Counting the bound states of the well r/(1 + r)⁸

In the continuum in three dimensions, H = −∇² + V(r) (ħ = 1, mass ½), with V(r) = −10000r/(1 + r)⁸. For E = 0, −90 and −230, limit the number N(ℓ) of levels below E with angular momentum ℓ, and the total Σ(2ℓ + 1)N(ℓ).

Limits and their constants are rounded outwards to the digits shown (lower ones down, upper ones up), before being turned into whole counts. The tables' limits and the percentages come from the printed numbers.

In t = ln r, N(ℓ) counts the levels of −d²/dt² − q below −λ², where λ = ℓ + ½ and q = r²(E − V). At E = 0, q = 10000r³/(1 + r)⁸, which peaks at r ≈ 0.60. As q ≤ 50.3 ≤ 7.5², only ℓ ≤ 6 can count (Hardy). Each nodal interval needs its own share of ∫q₊^p dt, where q₊ = max(q, 0) (Bargmann for p = 1, otherwise Glaser–Martin–Grosse–Thirring):
∫q₊ dt = 2000/21 ≈ 95.238, times 1/2, gives N ≤ 47.62/λ
∫q₊² dt = 10000000/3003 ≈ 3330.0, times 3/16, gives N ≤ 624.4/λ³
∫q₊⁴ dt ≈ 5905100, times 945/8192, gives N ≤ 681200/λ⁷
Solvable wells in t, with y ∝ r^b, give both limits. Pöschl and Teller's c + Ay/(1 + y)² has ⌈(√(A + b²/4) − 2√(λ² − c))/b − ½⌉ levels. A negative count means none. Interval arithmetic proves:
(a) Aimed at ℓ = 4, y = (r/0.6)^(3/2) allows q ≥ −28.73 + 312y/(1 + y)², so N ≥ ⌈11.286 − 4√(λ² + 28.73)/3⌉.
(b) Aimed at ℓ = 0, y = (r/0.55)² allows q ≥ −2.25 + 200y/(1 + y)², so N ≥ ⌈6.588 − √(λ² + 2.25)⌉.
(c) Aimed at ℓ = 0, y = (r/0.6)² allows q ≤ 0.01 + 208y/(1 + y)², so N ≤ ⌈6.729 − √(λ² − 0.01)⌉.
The table has the three integral limits that depend on λ, which are to be rounded down, and the lettered ones, which are to be rounded up. Then come the range that all the limits prove, and the true N from a validated node count.
ℓ | p=1 | p=2 | p=4 | (a) | (b) | (c) | proved | N
0 | 95.3 | 5000 | 87200000 | 4.10 | 5.006 | 6.24 | 6–7 | 6
1 | 31.8 | 186 | 39900 | 3.86 | 4.46 | 5.24 | 5–6 | 5
2 | 19.1 | 39.97 | 1120 | 3.40 | 3.67 | 4.24 | 4–5 | 4
3 | 13.7 | 14.6 | 106 | 2.75 | 2.78 | 3.24 | 3–4 | 4
4 | 10.6 | 6.86 | 18.3 | 1.95 | 1.84 | 2.24 | 2–3 | 3
5 | 8.66 | 3.76 | 4.48 | 1.04 | 0.88 | 1.23 | 2 | 2
6 | 7.33 | 2.28 | 1.39 | 0.05 | −0.09 | 0.23 | 1 | 1
The total, 131, is bracketed by 6 + 15 + 20 + 21 + 18 + 22 + 13 = 115 and 7 + 18 + 25 + 28 + 27 + 22 + 13 = 140. For ℓ ≤ 6, Bargmann alone allows 643, and all the integrals 474. Numerically, as λ rises from ½, N drops at λ ≈ 1.1610, 2.3949, 3.5279, 4.5984, 5.6251 and 6.6185. These have Σλ ≈ 23.9258 and Σλ³ ≈ 624.352, which are 50% and 99.99% of their Lieb–Thirring limits, 47.62 and 624.4.

At E = −90, q = 10000r³/(1 + r)⁸ − 90r², which peaks at r ≈ 0.41 and vanishes at 0.00972 and 0.733. As q ≤ 28.99 ≤ 5.5², only ℓ ≤ 4 can count. The integrals are about 35.733, 740.41 and 444170, so N ≤ 17.87/λ, 138.9/λ³ and 51240/λ⁷.
Morse's c + A(2y − y²) has ⌈(√A − √(λ² − c))/|b| − ½⌉ levels.
(a) Aimed at ℓ = 3, y = r/0.41 allows q ≥ −24.35 + 53(2y − y²), so N ≥ ⌈6.780 − √(λ² + 24.35)⌉.
(b) Aimed at ℓ = 0, y = (r/0.43)^(3/2) allows q ≥ −2.82 + 31(2y − y²), so N ≥ ⌈3.211 − 2√(λ² + 2.82)/3⌉.
(c) Aimed at ℓ = 3, y = (r/0.38)³ allows q ≤ 3.4 + 108y/(1 + y)², so N ≤ ⌈3.000 − 2√(λ² − 3.4)/3⌉ for λ² > 3.4.
(d) Aimed at ℓ = 0, y = (r/0.33)³ allows q ≤ 0.11 + 156y/(1 + y)², so N ≤ ⌈3.694 − 2√(λ² − 0.11)/3⌉.
ℓ | p=1 | p=2 | p=4 | (a) | (b) | (c) | (d) | proved | N
0 | 35.8 | 1120 | 6560000 | 1.82 | 2.04 | none | 3.45 | 3–4 | 3
1 | 11.92 | 41.2 | 3000 | 1.62 | 1.70 | none | 2.72 | 2–3 | 2
2 | 7.15 | 8.89 | 83.96 | 1.24 | 1.20 | 1.88 | 2.05 | 2 | 2
3 | 5.11 | 3.24 | 7.97 | 0.73 | 0.62 | 1.02 | 1.38 | 1–2 | 1
4 | 3.98 | 1.53 | 1.38 | 0.10 | 0.008 | 0.27 | 0.71 | 1 | 1
The total, 35, is bracketed by 3 + 6 + 10 + 7 + 9 = 35 and 4 + 9 + 10 + 14 + 9 = 46.

At E = −230, q = 10000r³/(1 + r)⁸ − 230r², which peaks at r ≈ 0.29 and vanishes at 0.0289 and 0.450. As q ≤ 12.47 ≤ 4.5², only ℓ ≤ 3 can count. The integrals are about 12.5984, 111.81 and 12329, so N ≤ 6.300/λ, 20.97/λ³ and 1423/λ⁷.
(a) Aimed at ℓ = 2, y = (r/0.29)^(3/2) allows q ≥ −4.58 + 17(2y − y²), so N ≥ ⌈2.248 − 2√(λ² + 4.58)/3⌉.
(b) Aimed at ℓ = 0, y = (r/0.29)² allows q ≥ −0.62 + 13(2y − y²), so N ≥ ⌈1.302 − √(λ² + 0.62)/2⌉.
(c) Aimed at ℓ = 2, y = (r/0.27)⁴ allows q ≤ 2.37 + 44y/(1 + y)², so N ≤ ⌈1.233 − √(λ² − 2.37)/2⌉ for λ² > 2.37.
(d) Aimed at ℓ = 0, y = (r/0.27)³ allows q ≤ 0.02 + 52y/(1 + y)², so N ≤ ⌈1.956 − 2√(λ² − 0.02)/3⌉.
ℓ | p=1 | p=2 | p=4 | (a) | (b) | (c) | (d) | proved | N
0 | 12.6 | 168 | 183000 | 0.78 | 0.83 | none | 1.64 | 1–2 | 1
1 | 4.20 | 6.22 | 83.3 | 0.50 | 0.45 | none | 0.97 | 1 | 1
2 | 2.52 | 1.35 | 2.34 | 0.05 | −0.01 | 0.25 | 0.30 | 1 | 1
3 | 1.80 | 0.49 | 0.23 | −0.49 | −0.50 | −0.33 | −0.37 | 0 | 0
The total, 9, is bracketed by 1 + 3 + 5 = 9 and 2 + 3 + 5 = 10.